Weighted cluster bounds for the extended Hubbard model on the chain of linked squares at n = 3/8

Spin-½ electrons move on an infinite one-dimensional lattice with sites A, B, C and D in each cell. Each cell's bonds, with the far end's cell offset in brackets, are of two types:
  α (in squares): A–B, A–C, B–D, C–D
  β (links): D–A(1)
Coordination numbers are 3 for A and D, and 2 for B and C.

  H = Σ_bonds [−t T_ij + V n_i n_j] + Σ_sites U d_i,

with T_ij = Σ_σ (c†_iσ c_jσ + h.c.), n_i = n_i↑ + n_i↓ and d_i = n_i↑ n_i↓. Here t = 1, V = 0.5 and U = 6. There are n = 3/8 electrons per site, or 3/2 per cell, and e is the ground-state energy per site. How well do clusters of 2 to 8 sites bound e from below?

Bounds are rounded outwards (lower ones down, upper ones up), and levels are rounded down unless marked “about”. Unless stated otherwise, gaps and percentages come from the printed numbers.

Single bonds. Sharing each site's terms equally among its bonds writes H − μ Σ n_i, with μ = −2.4, as a sum of two-site operators h.
  α, 4 per cell (1 = A, 2 = B): h = −T_12 + 0.5 n_1 n_2 + 2 d_1 + 3 d_2 + 0.8 n_1 + 1.2 n_2. Its covalent and two ionic singlets form [[2.5, −√2, −√2], [−√2, 3.6, 0], [−√2, 0, 5.4]]. With N = 0 to 4 electrons the lowest levels are 0, 1 − 0.2√26 ≥ −0.0199, 1.1934, 6.5 − 0.1√149 ≥ 5.2793 and 11.
  β, 1 per cell (1 = D, 2 = A): h = −T_12 + 0.5 n_1 n_2 + 2(d_1 + d_2) + 0.8(n_1 + n_2). Its covalent and even ionic singlets form [[2.1, −2], [−2, 3.6]]. The levels are 0, −0.2, 2.85 − 0.25√73 ≥ 0.7139, 4.4 and 9.2.
A cell has ⟨Σ n_i⟩ = 1.5, so e ≥ [4 × (−0.0199) − 0.2 − 2.4 × 1.5]/4 = −0.9699.

Upper bounds come from trial states. Uncorrelated sites, filled at random so as to minimize just the on-site terms, have energy 45/512. A Hartree–Fock state (local spins up to 0.19, a net spin of 0.06 per site) gives e ≤ −0.6181. Matrix-product states of bond dimension 16, 40 and 100 give e ≤ −0.7058, −0.7082 and −0.7086. A gap is the distance from a lower bound to −0.7086, relative to the energy 45/512 + 0.7086 ≈ 0.7965 gained over the uncorrelated sites.

Anderson's clusters. Averaging a ground state over the lattice's symmetries keeps its energy and gives equivalent terms equal means. The equivalent sites are A ~ D and B ~ C. So if a cluster operator h has the same total coefficient, for each type of term, as one cell of H − μ Σ n_i, then 4e − 1.5μ = ⟨h⟩, which is at least the lowest level λ of h over all sectors of particle number and Sᶻ. Each bound has its own best μ, and a cluster's means refer to a mixture of the lowest states of h with the right density. The table gives the lower bound on e when each total is shared equally, and when the shares are optimized. Sites are named by position, so B1 is site B of cell 1.
row | sites | shape | bonds | largest sector | equal weights | optimized | gap | seconds
(a) | B0 D0 A1 | path | 1α 1β | 9 | −1.0374 | −0.8979 | 24% | <0.1
(b) | B0 C0 D0 A1 | star | 2α 1β | 36 | −0.8960 | −0.8185 | 14% | <0.1
(c) | A0 B0 C0 D0 A1 | 4-ring, one dangling site | 4α 1β | 100 | −0.8333 | −0.7997 | 11% | 0.1
(d) | D0 A1 B1 C1 D1 A2 | 4-ring, two dangling sites | 4α 2β | 400 | −0.8354 | −0.7633 | 6.9% | 0.2
(e) | A0 B0 C0 D0 A1 B1 C1 | 4-ring, three dangling sites | 6α 1β | 1225 | −0.7656 | −0.7448 | 4.5% | 0.8
(f) | A0 B0 C0 D0 A1 B1 C1 D1 | two 4-rings | 8α 1β | 4900 | −0.7630 | −0.7348 | 3.3% | 3
With equal weights (d) loses to some smaller cluster. Optimized, (e) with 7 sites beats every equal-weight row.

Number the sites as listed, from 1. Row (a) has bonds α 12, β 23. Its optimized weights, at μ = −1.47, round to
  h = −4 T_12 − T_23 + 6.31 d_2 + 5.69 d_3 + 12 d_1 + 2 n_1 n_2 + 0.5 n_2 n_3 + 3.2 n_2 − 0.26 n_3 + 2.94 n_1.
With 0, 1, 2, … electrons the lowest levels are about 0.00, −1.386, −1.389, 2.74, 8.96, 24.45, 45.76. The proved minimum gives e ≥ [−1.3886 − 1.47 × 1.5]/4 = −0.8984. A separate certificate, not shown, has less rounded coefficients, and its own minimum over all particle numbers gives −0.8979.

Row (c) has bonds α 12 13 24 34, β 45. Its optimized weights, at μ = −1.53, round to
  h = −1.27(T_12 + T_13)/2 − 2.73(T_24 + T_34)/2 − T_45 + 1.49 d_1 + 8.52 d_4 + 1.99 d_5 + 12(d_2 + d_3)/2 + 0.3(n_1 n_2 + n_1 n_3)/2 + 1.7(n_2 n_4 + n_3 n_4)/2 + 0.5 n_4 n_5 + 0.84 n_1 + 1.67 n_4 + 0.55 n_5 + 3.06(n_2 + n_3)/2.
The levels are about 0.00, −0.905, −0.904, −0.01, 1.75, 4.52, 7.66, 12.34, 20.38, 30.91, 46.24. The proved minimum gives e ≥ [−0.9055 − 1.53 × 1.5]/4 ≥ −0.8002. A separate certificate with less rounded coefficients gives −0.7997.

Row (d) has bonds α 23 24 35 45, β 12 56. Its optimized weights, at μ = −0.85, round to
  h = −4(T_23 + T_24 + T_35 + T_45)/4 − (T_12 + T_56)/2 + 1.5(d_1 + d_6)/2 + 10.5(d_2 + d_5)/2 + 12(d_3 + d_4)/2 + 2(n_2 n_3 + n_2 n_4 + n_3 n_5 + n_4 n_5)/4 + 0.5(n_1 n_2 + n_5 n_6)/2 − 0.06(n_1 + n_6)/2 + 1.76(n_2 + n_5)/2 + 1.7(n_3 + n_4)/2.
The levels are about 0.00, −1.24, −1.779, −1.775, −1.50, −0.73, 0.19, 2.78, 5.95, 12.91, 20.24, 30.04, 40.80. The proved minimum gives e ≥ [−1.7793 − 0.85 × 1.5]/4 ≥ −0.7636. A separate certificate with less rounded coefficients gives −0.7633.

Row (f) has bonds α 12 13 24 34 56 57 68 78, β 45. In its certificate, at μ = −0.89, h is the sum over rows of the coefficient times the average of the operators.
operators | equal share | mean at equal shares (uncertified) | optimized coefficient, rounded
T_ij on α bonds, total −4:
  T_12, T_13, T_68, T_78 | 1/2 | 0.66 | −1.1
  T_24, T_34, T_56, T_57 | 1/2 | 0.62 | −2.9
d_i on A and D, total 12:
  d_1, d_8 | 1/2 | 0.003 | 1.3
  d_4, d_5 | 1/2 | 0.02 | 10.7
n_i n_j on α bonds, total 2:
  n_1 n_2, n_1 n_3, n_6 n_8, n_7 n_8 | 1/2 | 0.03 | 0.29
  n_2 n_4, n_3 n_4, n_5 n_6, n_5 n_7 | 1/2 | 0.10 | 1.71
n_i on A and D, total 1.78:
  n_1, n_8 | 1/2 | 0.39 | 0.41
  n_4, n_5 | 1/2 | 0.48 | 1.37
The terms that leave no choice add −T_45 + 12(d_2 + d_3 + d_6 + d_7)/4 + 0.5 n_4 n_5 + 1.78(n_2 + n_3 + n_6 + n_7)/4.
The levels are about 0.00, −1.07, −1.554, −1.604, −1.54, −0.97, −0.18, 0.92, 2.09, 3.60, 5.83, 9.54, 13.24, 17.91, 22.90, 31.18, 41.12. The proved minimum gives e ≥ [−1.6041 − 0.89 × 1.5]/4 ≥ −0.7348. Equal weights let ⟨n_4⟩ exceed ⟨n_1⟩ by 0.09, and the optimum brings both to about 0.43.

Reweighting (f) gains 0.0282, or 52% of its gap at equal weights. By the unrounded bounds of separate runs, reweighting only n_i n_j gives 62% of that gain, only d_i gives 33%, only n_i gives 11% and only T_ij gives 2%. Reweighting all but n_i n_j gives 97%, all but d_i gives 68%, all but n_i gives 95% and all but T_ij gives 83%.

The gap 0.0262 of (f) splits among the terms of H by the difference of their uncertified means:
term | coefficient per site | mean in the bound | in the best trial state | part of the gap
T_ij on α bonds | −1 | 0.66126 | 0.65914 | 0.002
T_ij on β bonds | −0.25 | 0.67795 | 0.59197 | 0.021
d_i on A and D | 3 | 0.01111 | 0.01070 | −0.001
d_i on B and C | 3 | 0.00472 | 0.00525 | 0.002
n_i n_j on α bonds | 0.5 | 0.06855 | 0.07209 | 0.002
n_i n_j on β bonds | 0.125 | 0.11364 | 0.11649 | 0.0004

Result: −0.7348 ≤ e ≤ −0.7086, a gap of 3.3%. The lower bound comes from row (f), as worked above. The best mean-field energy found, −0.6181, is too high by 0.0905 to 0.1167.